Choosing moments to bound the energy of a C₁₂H₁₂ non-Kekulé diradical with one square in the extended Hubbard model

The molecule is C₁₂H₁₂, with the SMILES [CH2]C(=CC=C)C1=C([CH2])C(=C)C1=C. Its 12 carbons, numbered in that order, have one π orbital each, and the 12 bonds are 1–2–3–4–5, 6–7–8, 9–10, 11–12, 2–6, 6–11, 7–9 and 9–11. The Hamiltonian is H = −t Σ hᵢⱼ + U Σ nᵢ↑nᵢ↓ + V Σ (nᵢ − 1)(nⱼ − 1), where hᵢⱼ = Σσ (c†ᵢσ cⱼσ + h.c.) hops along a bond. Here t = 1, U = 4 and V = 1 on the bonds, so energies are in units of t.

E₀ is the lowest energy of this finite lattice model with 12 π electrons. Which of 11 families of constraints raise a lower bound on it most cheaply?

Bounds are rounded outwards (lower ones down, upper ones up). Unless stated otherwise, gaps and percentages come from the printed numbers.

The Hückel levels are ±2.469, ±1.775, ±1.150, ±1, ±0.658 and 0 (twice), so 12 free electrons leave an open shell, with two in the two orbitals at 0, at a total of −14.10. With the interaction, the best determinant found, with Sᶻ = 1, gives E₀ ≤ −6.606, and a Lanczos vector of spin 1 over 853,776 determinants gives E₀ ≤ −7.629. Their difference, 1.023, serves as the correlation energy.

A ground state makes the matrix ⟨A†B⟩ positive semidefinite for A, B in any list of operators, and has ⟨A†(Σnᵢ − 12)⟩ = 0, so the least ⟨H⟩ under these conditions is a lower bound. The first list has 1, cᵢσ, nᵢ, nᵢ↑nᵢ↓, cᵢ↑cᵢ↓, the spins Sᵢ and their adjoints. Averaging over spin rotations, particle–hole conjugation and the symmetry (7↔11, 8↔12) leaves 227 unknown moments, and the bound is −14.104, which up to rounding is no better than dropping the interaction. No state has the optimal moments found. They make atom 9 empty, single and double with probabilities p₀ = 0.000, p₁ = 1.000 and p₂ = 0.000, for which Cauchy–Schwarz limits √(⟨h₇₉⟩² + ⟨h₉,₁₀⟩² + ⟨h₉,₁₁⟩²) to √(8p₁)(√p₀ + √p₂) = 0.00, yet they have √(0.675² + 1.751² + 0.675²) = 1.99.

At atom 2 the equations of motion are
  [c₂↑, H] = −c₁↑ − c₃↑ − c₆↑ + 4n₂↓c₂↑ + φc₂↑,
  [n₂↓c₂↑, H] = 4n₂↓c₂↑ + φn₂↓c₂↑ − (n₂↓c₁↑ − S⁻₂c₁↓ + c†₁↓c₂↑c₂↓) − (n₂↓c₃↑ − S⁻₂c₃↓ + c†₃↓c₂↑c₂↓) − (n₂↓c₆↑ − S⁻₂c₆↓ + c†₆↓c₂↑c₂↓),
where φ = (n₁ − 1) + (n₃ − 1) + (n₆ − 1) is the potential of the other atoms.
They suggest some of these 11 candidates, each taken together with adjoints, spin-rotated images and i ↔ j:
- Hubbard operators: nᵢ↓cᵢ↑ on the 12 atoms
- bond hops: c†ᵢσ cⱼσ′ on the 12 bonds
- spin-dressed electrons: Sᶻᵢcⱼ↑ + S⁻ᵢcⱼ↓ on the 12 bonds
- charge-dressed electrons: nᵢcⱼ↑ on the 12 bonds
- pair-dressed holes: c†ⱼ↓cᵢ↑cᵢ↓ on the 12 bonds
- spin-dressed Hubbard operators: Sᶻᵢ(nⱼ↓ − ½)cⱼ↑ + S⁻ᵢ(nⱼ↑ − ½)cⱼ↓ on the 12 bonds
- distant spin dressings: Sᶻᵢcₖ↑ + S⁻ᵢcₖ↓ on the 15 pairs i, k two bonds apart
- distant hops: c†ᵢσ cₖσ′ on the 15 pairs i, k two bonds apart
- two-site density matrices: ρ ⪰ 0 on the 12 bonds
- three-site density matrices: ρ ⪰ 0 on the 17 connected triples
- stationarity conditions: ⟨[H, A†B]⟩ = 0, true of any eigenstate, for A and B of the form cᵢ↑ or nᵢ↓cᵢ↑

Each round tries every candidate left. The table gives the share of the remaining gap that it closes, and in brackets the moments that it adds. Of those that close at least 2% and a third of the round's largest share, the best per added moment is kept. A row ends when its family is kept. We stop after six rounds. Figures for sets whose bounds aren't printed use unrounded values.

candidate | round 1 | round 2 | round 3 | round 4 | round 5 | round 6
Hubbard operators | 59% (69) | 46% (60)
bond hops | 79% (233) | 70% (233) | 54% (233) | 10% (221) | 20% (209) | 10% (175)
spin-dressed electrons | 0% (158) | 33% (149) | 40% (227) | 43% (345)
charge-dressed electrons | 54% (158) | 35% (149) | 59% (227)
pair-dressed holes | 39% (139) | 16% (139) | 8% (217) | 26% (345) | 22% (463) | 18% (407)
spin-dressed Hubbard operators | 0% (180) | 11% (171) | 29% (227) | 24% (345) | 28% (453) | 17% (407)
distant spin dressings | 0% (202) | 5% (202) | 8% (288) | 30% (461) | 32% (590) | 14% (568)
distant hops | 0% (421) | 4% (421) | 1% (400) | 0% (367) | 14% (334) | 0% (334)
two-site density matrices | 31% (9)
three-site density matrices | 65% (414) | 49% (405) | 41% (384) | 16% (328) | 35% (272)
stationarity conditions | 0% (92) | 0% (92) | 0% (92) | 4% (65) | 3% (65) | 8% (53)

round | added | moments | largest block | seconds for the kept set | E₀ ≥ | gap/correlation energy
1 | two-site density matrices | 236 | 11 | 0.2 | −12.093 | 436%
2 | Hubbard operators | 296 | 20 | 0.2 | −10.027 | 234%
3 | charge-dressed electrons | 523 | 38 | 0.3 | −8.624 | 97%
4 | spin-dressed electrons | 868 | 56 | 1.0 | −8.199 | 56%
5 | three-site density matrices | 1140 | 56 | 3.1 | −7.999 | 36%
6 | stationarity conditions | 1193 | 56 | 2.8 | −7.968 | 33%

The spin-dressed electrons work together with the two-site density matrices: they raise the bound by under 0.001 in round 1, but by 1.462 in round 2. Once the charge-dressed electrons are in, the gain from bond hops falls from 1.291 to 0.098. Leaving one family out of the final set multiplies its gap by 1.00 (two-site density matrices), 2.6 (Hubbard operators), 2.1 (charge-dressed electrons), 2.2 (spin-dressed electrons), 1.63 (three-site density matrices) and 1.09 (stationarity conditions).

Here are some uncertified moments of the optima found, beside the symmetry-averaged trial state's. Some spin correlations are left out.

moment | round 1 | round 2 | round 6 | trial state
⟨n₁↑n₁↓⟩ | 0.045 | 0.060 | 0.069 | 0.076
⟨n₂↑n₂↓⟩ | 0.046 | 0.162 | 0.146 | 0.151
⟨n₃↑n₃↓⟩ | 0.065 | 0.139 | 0.110 | 0.109
⟨n₄↑n₄↓⟩ | 0.065 | 0.139 | 0.129 | 0.130
⟨n₅↑n₅↓⟩ | 0.065 | 0.067 | 0.082 | 0.085
⟨h₁₂⟩ | 1.148 | 1.143 | 1.073 | 1.129
⟨h₂₃⟩ | 1.108 | 1.051 | 0.904 | 0.883
⟨h₂₆⟩ | 1.064 | 0.911 | 0.868 | 0.822
⟨h₃₄⟩ | 1.341 | 1.199 | 1.008 | 0.972
⟨h₄₅⟩ | 1.332 | 1.263 | 1.259 | 1.294
⟨S₁·S₂⟩ | – | – | −0.320 | −0.334
⟨S₂·S₃⟩ | – | – | −0.233 | −0.209
⟨S₂·S₆⟩ | – | – | −0.190 | −0.175
⟨S₃·S₄⟩ | – | – | −0.284 | −0.255

The mean occupations per one-electron orbital, each rounded on its own, are:

level | round 1 | round 2 | round 6 | trial state
−2.469 | 1.975 | 1.984 | 1.921 | 1.908
−1.775 | 1.972 | 1.958 | 1.870 | 1.866
−1.150 | 1.975 | 1.870 | 1.786 | 1.792
−1.000 | 2.000 | 1.875 | 1.766 | 1.781
−0.658 | 1.941 | 1.815 | 1.687 | 1.710
0.000 | 1.000 | 1.000 | 1.000 | 1.000
0.658 | 0.059 | 0.185 | 0.313 | 0.290
1.000 | 0.000 | 0.125 | 0.234 | 0.219
1.150 | 0.025 | 0.130 | 0.214 | 0.209
1.775 | 0.028 | 0.042 | 0.130 | 0.134
2.469 | 0.025 | 0.016 | 0.079 | 0.092

With the multipliers checked in interval arithmetic, the families kept give −7.968 ≤ E₀ ≤ −7.629. For other values of V, here is the bracket with the first list and Hubbard operators, and the share of it that one more family closes.

V | 0 | 0.5 | 2 | 4
E₀ ≤ | −6.525 | −7.034 | −9.288 | −22.529
E₀ ≥ | −7.673 | −8.814 | −15.005 | −29.431
bond hops | 5% | 39% | 68% | 55%
spin-dressed electrons | 56% | 32% | 12% | 6%
charge-dressed electrons | 17% | 48% | 71% | 58%
pair-dressed holes | 7% | 4% | 4% | 7%
spin-dressed Hubbard operators | 27% | 12% | 3% | 4%
distant spin dressings | 31% | 20% | 5% | 1%
distant hops | 0% | 0% | 1% | 1%
two-site density matrices | 0% | 7% | 17% | 17%
three-site density matrices | 18% | 37% | 56% | 60%
stationarity conditions | 0% | 0% | 0% | 0%